Resonant atoms and molecules on the honeycomb lattice at filling 2

Each site of the infinite honeycomb lattice holds any number of atoms a and molecules b, with n = n_a + 2n_b. A site has 3 neighbours.
H = −Σ_⟨ij⟩ K_ij + Σ u_i, with K_ij = a_i†a_j + ½b_i†b_j + h.c. and u = 3n(n − 1) − ¾(b†a² + h.c.).
Bound e, the lowest energy per site at mean density ⟨n⟩ = 2.

Bounds and percentage ranges are rounded outwards (lower ends down, upper ends up), and the tail's coefficients down. Gaps and other percentages come from the printed numbers.

Anderson's bound writes H as a sum of overlapping cluster Hamiltonians h, each at least its lowest level. A chemical potential handles the density: replacing u by v = u − 5n shifts e by −10. Each h conserves N = Σ n, so small N can be diagonalized (levels at or near the minimum are rounded down, to certified floors). For the tail of large N, h is bounded by a sum of one-site floors, since ±K_ij ≤ n_i + n_j, and b†a² + h.c. ≤ 4n_b + ¼n_a(n_a − 1) gives u ≥ −(69/16)n + (45/16)n².
A bond has h = −K₁₂ + (1/3)(v₁ + v₂). For N = 0…6 the lowest levels are 0, −2.667, −4.582, −5.533, −5.5724, −4.652, −2.781. For whole n the floor is 0.9375n² − (197/48)n ≥ 2.5n − 137/12 on each end, so h ≥ 2.5N − 137/6, which is at least −5.3334 from N = 7 on. So e ≥ 10 + 3/2 × (−5.5724) ≥ 1.641.

For the star of bonds around a site, let h be 0.59u − 3.82n at the centre, plus the mean of 0.41u − 2.15n − 1.5K over its 3 neighbours. For N = 0…11 the lowest levels are 0, −4.045, −5.847, −7.15, −8.182, −8.961, −9.471, −9.727, −9.7355, −9.492, −8.998, −8.257, and none is below −7.267 from there to N = 16. For whole n the floor is 1.6593n² − 7.8644n ≥ 2n − 14.6595 on the centre and 0.38437n² − 1.8061n ≥ 2n − 9.42125 on each of 3 tips, so h ≥ 2N − 42.924, which is at least −8.924 from N = 17 on. The stars add up to H with u replaced by u − 5.97n, so e ≥ 11.94 − 9.7355 ≥ 2.204.

Trial states bound e from above. The best Gutzwiller product of one-site states that was found has probabilities P(0), P(1), … ≈ 0.015, 0.235, 0.513, 0.211, 0.025, 0.001, <0.001, … with |⟨a⟩| = 1.24 and |⟨b⟩| = 0.13. From its unrounded amplitudes, on-site energy 7.352 and hopping −4.664 give e ≤ 2.688. Products of clusters of 2 sites, holding 1/3 of the bonds, give 2.639. Those of 3 sites, holding 4/9 of the bonds, give 2.620.

In the table, a cluster's bonds first have equal weights within a class, each with its share of its ends. Then each u, n and bond gets its own weight. The chemical potential is optimized for every entry. Sectors up to the listed N are certified one by one, on symmetric states, which hold the lowest level by Perron–Frobenius. Gaps from the reweighted bounds to 2.620 are relative to T = 4.69, the size of the hopping energy in the cluster product.
clusters | sites | N ≤ | states in the largest sector | e ≥ (equal) | e ≥ (reweighted) | gap | seconds
bonds | 2 | 18 | 195 | 1.641 | 1.641 | 21% | 0.2
pairs of adjacent bonds | 3 | 11 | 458 | 2.008 | 2.023 | 13% | 0.4
stars | 4 | 18 | 9936 | 2.192 | 2.204 | 8.9% | 3

Once averaged over the lattice's symmetries, a state has the same ⟨n⟩, ⟨u⟩ and ⟨K⟩ throughout each class, and reweighting exploits that. The optimum of the equally weighted stars has these uncertified averages:
part | averages | its best share of the class's u or K
α: 1 site of degree 3 | ⟨n⟩ = 2.00, ⟨u⟩ = 7.26 | 0.59
β: 3 sites of degree 1 | ⟨n⟩ = 2.00, ⟨u⟩ = 6.96 | 0.41
3 bonds α–β | ⟨K⟩ = 3.28 | 1.00
After reweighting, ⟨u⟩ = 7.12 on sites and ⟨K⟩ = 3.28 on bonds. Leaving the weights of n or of u unoptimized gives 2.197 or 2.192. With all weights free, also making equivalent sites agree on every P(n) up to n = 5 gives 2.211. At the reweighted optimum (2.204) the 4-site cluster has N = 8, and P(n) ≈ 0.012, 0.219, 0.545, 0.206, 0.018, <0.001, … on a site of degree 3, against 0.014, 0.232, 0.520, 0.210, 0.023, 0.001, <0.001, … in the cluster product. Thus 2.211 ≤ e ≤ 2.620, and the Gutzwiller bound is too high by 1.4% to 11% of T.

With the hopping scaled by s, using reweighted pairs of adjacent bonds:
s | e ≥ | Gutzwiller e ≤
1/4 | 4.813 | 4.940
1/2 | 4.239 | 4.697
3/4 | 3.224 | 3.796
5/4 | 0.738 | 1.482
3/2 | −0.595 | 0.216
2 | −3.350 | −2.428
As e is concave in s, the true hopping energy at s = 1 is at least (−3.35 − 2.62)/1 = −5.97 and at most (2.62 − 4.239)/0.5 = −3.238.